Handy–Bessis bounds for the triple well x¹⁰ − 3x⁸ + 10x²

A particle on the whole line has H = ½p² + V, with V = x¹⁰ − 3x⁸ + 10x² and ħ = m = 1. V has a local minimum of 0 at x = 0; local minima of 3.25 at x ≈ ±1.49; local maxima of 8.27 at x ≈ ±1.09. Bound the lowest level, E₀.

Bounds, including derived ones, are rounded outwards (lower ones down, upper ones up). Widths come from the printed numbers.

The lowest state has no node, so μₜ = ∫xᵗψ dx are the moments of a positive measure. For a test function h, (H − E)h = R with
  R = −0.5h″ + (x¹⁰ − 3x⁸ + 10x² − E)h.
At E = E₀, ∫Rψ dx = 0. Taking h = xᵗ for even t gives
  μₜ₊₁₀ − 3μₜ₊₈ + 10μₜ₊₂ − Eμₜ − 0.5t(t − 1)μₜ₋₂ = 0
With μ₀ = 1, in terms of E, μ₂, μ₄, μ₆ and μ₈,
  μ₁₀ = E − 10μ₂ + 3μ₈
  μ₁₂ = 1 + 3E − 30μ₂ + Eμ₂ − 10μ₄ + 9μ₈
  μ₁₄ = 3 + 9E − 84μ₂ + 3Eμ₂ − 30μ₄ + Eμ₄ − 10μ₆ + 27μ₈
  μ₁₆ = 9 + 27E − 252μ₂ + 9Eμ₂ − 75μ₄ + 3Eμ₄ − 30μ₆ + Eμ₆ + 71μ₈
  μ₁₈ = 27 + 71E − 656μ₂ + 27Eμ₂ − 225μ₄ + 9Eμ₄ − 62μ₆ + 3Eμ₆ + 183μ₈ + Eμ₈

Their Hankel matrix must be positive. For instance,
  μ₆μ₁₀ − μ₈² = Eμ₆ − 10μ₂μ₆ + 3μ₆μ₈ − μ₈² ≥ 0
  μ₈μ₁₂ − μ₁₀² = −E² + 20Eμ₂ + μ₈ − 3Eμ₈ − 100μ₂² + 30μ₂μ₈ + Eμ₂μ₈ − 10μ₄μ₈ ≥ 0
Where that fails, some h has R > 0, which the integral above forbids at E₀. At E = 1.8,
  h = x⁸ − 8x⁶ + 22x⁴ − 23x² + 12.6
  h″ = 56x⁶ − 240x⁴ + 264x² − 46
  R = x¹⁸ − 11x¹⁶ + 46x¹⁴ − 89x¹² + 91.6x¹⁰ − 119.6x⁸ + 206.4x⁶ − 149.6x⁴ + 35.4x² + 0.32
R is positive, with minimum 0.32 at x = 0. As h > 0 too, the local energy E + R/h exceeds E, and E₀ > 1.8 (Barta).
At E = 2.36,
  h = x¹⁰ − 10x⁸ + 38x⁶ − 70x⁴ + 70x² − 31.1
  h″ = 90x⁸ − 560x⁶ + 1140x⁴ − 840x² + 140
  R = x²⁰ − 13x¹⁸ + 68x¹⁶ − 184x¹⁴ + 290x¹² − 343.46x¹⁰ + 451.9x⁸ − 509.68x⁶ + 295.2x⁴ − 56.2x² + 3.396
R is positive, with minimum 0.071 at x ≈ ±0.370. Here h changes sign at x ≈ ±1.13. Kept only where h < 0, so that hR < 0, the test function is a trial state of energy below E, so E₀ < 2.36.
The table has the best bounds found as more moments are used, each with an exactly checked h. Diagonalization guides the search for E. The interval's width is relative to the first excitation energy, E₁ − E₀ ≈ 4.04.

moments up to | largest parity block | E₀ | width | seconds
x¹⁰ | 3 | ≥ −0.1 | — | 0.02
x¹² | 4 | ≥ −0.1 | — | 0.04
x¹⁴ | 4 | ≥ 0.5 | — | 0.03
x¹⁶ | 5 | [0.5, 4.2] | 0.92 | 0.04
x²⁰ | 6 | [1.90, 2.32] | 0.10 | 0.04
x²⁴ | 7 | [2.154, 2.204] | 0.012 | 0.05
x²⁸ | 8 | [2.1904, 2.1944] | 9.9×10⁻⁴ | 0.08
x³² | 9 | [2.1920, 2.19298] | 2.4×10⁻⁴ | 0.09
x⁴⁰ | 11 | [2.192815, 2.192845] | 7.4×10⁻⁶ | 0.1

Any positive factor may multiply both the measure and the test function, which changes the recursion. With moments up to x²⁴, and factors scaled to the diagonalized state's size:

factor | E₀ | width
exp(−x²) | [2.1910, 2.1954] | 0.0011
exp(−2x²) | [2.187, 2.1948] | 0.0019
exp(−5x²) | [1.2, 2.210] | 0.25
exp(−x⁴) | [1.5, 2.201] | 0.17
exp(−3x⁴) | ≤ 2.229 | —
exp(−6x⁴) | ≤ 2.32 | —

With the factor exp(−x²),
  R = −0.5h″ + 2xh′ + (x¹⁰ − 3x⁸ + 8x² + 1 − E)h
  μₜ₊₁₀ − 3μₜ₊₈ + 8μₜ₊₂ + [(2t + 1) − E]μₜ − 0.5t(t − 1)μₜ₋₂ = 0
At E = 2.16,
  h = x⁸ − 10x⁶ + 42x⁴ − 66x² + 56.8
  h′ = 8x⁷ − 60x⁵ + 168x³ − 132x
  h″ = 56x⁶ − 300x⁴ + 504x² − 132
  R = x¹⁸ − 13x¹⁶ + 72x¹⁴ − 192x¹² + 262.8x¹⁰ − 235.56x⁸ + 199.6x⁶ − 90.72x⁴ + 14.96x² + 0.112
R is positive, with minimum 0.11 at x = 0. Also h > 0, so E₀ > 2.16.
At E = 2.23,
  h = x⁶ − 4x⁴ + 6.7x² − 5.5
  h′ = 6x⁵ − 16x³ + 13.4x
  h″ = 30x⁴ − 48x² + 13.4
  R = x¹⁶ − 7x¹⁴ + 18.7x¹² − 25.6x¹⁰ + 24.5x⁸ − 21.23x⁶ + 11.52x⁴ − 1.441x² + 0.065
R is positive, with minimum 0.013 at x ≈ ±0.278. Here h changes sign at x ≈ ±1.43, so E₀ < 2.23.

moments up to | E₀ with this factor | width | seconds
x¹⁰ | ≥ −0.3 | — | 0.04
x¹² | [0.8, 3.0] | 0.54 | 0.04
x¹⁴ | [2.07, 3.0] | 0.23 | 0.04
x¹⁶ | [2.07, 2.219] | 0.037 | 0.04
x²⁰ | [2.168, 2.1978] | 0.0074 | 0.07
x²⁴ | [2.1910, 2.1954] | 0.0011 | 0.06
x²⁸ | [2.1914, 2.19314] | 4.3×10⁻⁴ | 0.08
x³² | [2.19267, 2.19308] | 1.0×10⁻⁴ | 0.09
x⁴⁰ | [2.192816, 2.192850] | 8.4×10⁻⁶ | 0.1

Together, these bounds put E₀ in [2.192816, 2.192845].

Perturbation theory about the oscillator 8x², whose lowest state is exp(−2x²), multiplies that state by 1 + h₁ + h₂ + …, with
  h₁ = (−33085x² + 10500x⁴ + 11200x⁶ + 9600x⁸ − 4096x¹⁰)/163840
Its partial sums, of the terms as rounded, compare with the best bounds on E₀ as follows.

order | energy term | sum | (sum − nearer bound)/(E₁ − E₀)
0 and 1 | 72153/32768 ≈ 2.20193 | 2.20193 | 0.0022
2 | ≈ −0.00752 | 2.19441 | 3.9×10⁻⁴
3 | ≈ 0.00215 | 2.19656 | 9.2×10⁻⁴
4 | ≈ −0.14774 | 2.04882 | −0.036
5 | ≈ 16.79398 | 18.84280 | 4.1
6 | ≈ −3882.13327 | −3863.29047 | −960

Let E* be the lowest level for odd states. With test functions x exp(−x²) h,
  R = −0.5h″ + (2x − x⁻¹)h′ + (x¹⁰ − 3x⁸ + 8x² + 3 − E)h
  μₜ₊₁₀ − 3μₜ₊₈ + 8μₜ₊₂ + [(2t + 3) − E]μₜ − 0.5t(t + 1)μₜ₋₂ = 0
  μ₁₀ = −3 + E − 8μ₂ + 3μ₈
  μ₁₂ = −6 + 3E − 31μ₂ + Eμ₂ − 8μ₄ + 9μ₈
  μ₁₄ = −18 + 9E − 83μ₂ + 3Eμ₂ − 35μ₄ + Eμ₄ − 8μ₆ + 27μ₈
At E = 6.13,
  h = x¹² − 8x¹⁰ + 23x⁸ − 40x⁶ + 73x⁴ − 93x² + 84.4
  h′ = 12x¹¹ − 80x⁹ + 184x⁷ − 240x⁵ + 292x³ − 186x
  h″ = 132x¹⁰ − 720x⁸ + 1288x⁶ − 1200x⁴ + 876x² − 186
  R = x²² − 11x²⁰ + 47x¹⁸ − 109x¹⁶ + 201x¹⁴ − 355.13x¹² + 334.44x¹⁰ + 162.81x⁸ − 598.8x⁶ + 451.51x⁴ − 135.71x² + 14.828
R is positive, with minimum 0.49 at x ≈ ±0.545. Also h > 0, so E* > 6.13.
At E = 6.4,
  h = x¹⁰ − 40x⁸ + 700x⁶ − 2700x⁴ + 4400x² − 3950
  h′ = 10x⁹ − 320x⁷ + 4200x⁵ − 10800x³ + 8800x
  h″ = 90x⁸ − 2240x⁶ + 21000x⁴ − 32400x² + 8800
  R = x²⁰ − 43x¹⁸ + 820x¹⁶ − 4800x¹⁴ + 12508x¹² − 17453.4x¹⁰ + 16891x⁸ − 14140x⁶ + 8080x⁴ − 1960x² + 230
R is positive, with minimum 70 at x ≈ ±0.448. Here h changes sign at x ≈ ±1.64, so E* < 6.4.
Moments up to x⁴⁰ put E* in [6.23234, 6.2335], and E* − E₀ in [4.03949, 4.04069].